A particle in a wavy disc with the harmonics 2, 5 and 6

A hard wall follows (0.8ρ cos t, ρ sin t), with ρ = 1 + 0.1 cos 2t + 0.05 cos 5t − 0.05 cos 6t. Bound the lowest eigenvalue λ of the continuum −∇² inside.

Bounds, including those on the sums u and v, are rounded outwards (lower ones down, upper ones up). Percentages come from the printed bounds.

The area is 0.806π, so Faber–Krahn gives λ ≥ 7.175. In polar coordinates, these two sums solve −∇²ψ = k²ψ exactly, for k = 2.65 and 2.78:

u = J₀(2.65r) − 0.07 J₂(2.65r) cos 2θ + 0.16 J₃(2.65r) cos 3θ − 0.61 J₄(2.65r) cos 4θ + 3.6 J₅(2.65r) cos 5θ − 18 J₆(2.65r) cos 6θ
v = J₀(2.78r) + 0.07 J₁(2.78r) cos θ − 0.01 J₂(2.78r) cos 2θ − 0.03 J₃(2.78r) cos 3θ − 0.1 J₄(2.78r) cos 4θ + 2.7 J₅(2.78r) cos 5θ − 14 J₆(2.78r) cos 6θ

Along the part of the wall that symmetry doesn't repeat, with each term rounded to four decimals and left out if that gives zero:

t | r, θ | u on the wall | v on the wall
0° | 0.880, 0.0° | 0.0384 − 0.0294 + 0.0297 − 0.0356 + 0.0514 − 0.0516 = 0.0029 | −0.0214 + 0.0357 − 0.0044 − 0.0062 − 0.0069 + 0.0478 − 0.0524 = −0.0078
15° | 0.896, 18.5° | 0.0158 − 0.0238 + 0.0175 − 0.0104 − 0.0025 + 0.0206 = 0.0172 | −0.0439 + 0.0331 − 0.0036 − 0.0036 − 0.0020 − 0.0023 + 0.0209 = −0.0014
30° | 0.903, 35.8° | 0.0064 − 0.0095 − 0.0094 + 0.0311 − 0.0576 + 0.0488 = 0.0098 | −0.0533 + 0.0281 − 0.0014 + 0.0020 + 0.0060 − 0.0536 + 0.0496 = −0.0226
45° | 0.874, 51.3° | 0.0476 + 0.0064 − 0.0263 + 0.0313 − 0.0114 − 0.0305 = 0.0171 | −0.0122 + 0.0225 + 0.0010 + 0.0055 + 0.0060 − 0.0106 − 0.0310 = −0.0188
60° | 0.882, 65.2° | 0.0350 + 0.0191 − 0.0288 + 0.0057 + 0.0431 − 0.0448 = 0.0293 | −0.0248 + 0.0149 + 0.0028 + 0.0060 + 0.0011 + 0.0401 − 0.0455 = −0.0054
75° | 0.950, 77.9° | −0.0571 + 0.0286 − 0.0208 − 0.0306 + 0.0630 + 0.0236 = 0.0067 | −0.1159 + 0.0067 + 0.0042 + 0.0043 − 0.0059 + 0.0584 + 0.0239 = −0.0243
90° | 0.950, 90.0° | −0.0570 + 0.0314 − 0.0461 + 0.0790 = 0.0073 | −0.1159 + 0.0046 − 0.0088 + 0.0800 = −0.0401
105° | 0.855, 102.1° | 0.0747 + 0.0260 + 0.0165 − 0.0213 − 0.0391 + 0.0131 = 0.0699 | 0.0152 − 0.0077 + 0.0039 − 0.0034 − 0.0041 − 0.0365 + 0.0133 = −0.0193
120° | 0.835, 114.8° | 0.1037 + 0.0180 + 0.0253 + 0.0047 − 0.0335 − 0.0328 = 0.0854 | 0.0445 − 0.0157 + 0.0027 − 0.0053 + 0.0009 − 0.0312 − 0.0334 = −0.0375
135° | 0.938, 128.7° | −0.0407 + 0.0068 + 0.0307 + 0.0398 + 0.0157 − 0.0453 = 0.0070 | −0.0998 − 0.0205 + 0.0010 − 0.0064 + 0.0077 + 0.0146 − 0.0459 = −0.1493
150° | 0.977, 144.2° | −0.0914 − 0.0101 + 0.0112 + 0.0405 + 0.0819 + 0.0756 = 0.1077 | −0.1493 − 0.0248 − 0.0015 − 0.0023 + 0.0078 + 0.0758 + 0.0764 = −0.0179
165° | 0.875, 161.5° | 0.0455 − 0.0233 − 0.0166 − 0.0096 + 0.0023 + 0.0180 = 0.0163 | −0.0142 − 0.0341 − 0.0035 + 0.0035 − 0.0018 + 0.0021 + 0.0183 = −0.0297
180° | 0.800, 180.0° | 0.1553 − 0.0265 − 0.0238 − 0.0255 − 0.0332 − 0.0302 = 0.0161 | 0.0971 − 0.0387 − 0.0040 + 0.0050 − 0.0049 − 0.0310 − 0.0307 = −0.0072

A fine grid with a bound on the second derivative proves u ≥ 0.0028 and v ≤ −0.0013 on the whole wall. As v(0) = 1, a nodal domain of v lies inside, so λ ≤ 2.78² = 7.7284. If u were negative somewhere inside, that nodal domain would have the level 2.65², and so by Faber–Krahn an area of at least 0.8235π. The area 0.806π is too small. So u is positive, and by Barta λ ≥ 2.65² = 7.0225, which falls short of the first bound. Linear programs for the coefficients, which must leave a margin for the gaps in the grid, give:

highest order | lower | upper | gap/upper | time
0 | 5.99 | 9.04 | 34% | 0.1 s
1 | 6.16 | 8.24 | 25% | 0.2 s
2 | 6.36 | 8.22 | 23% | 0.2 s
4 | 6.43 | 8.14 | 21% | 0.4 s
7 | 7.09 | 7.68 | 7.7% | 0.6 s
11 | 7.26 | 7.52 | 3.5% | 0.9 s
17 | 7.34 | 7.45 | 1.5% | 1.3 s

The best lower bound, 7.34, beats Faber–Krahn by 2.3%.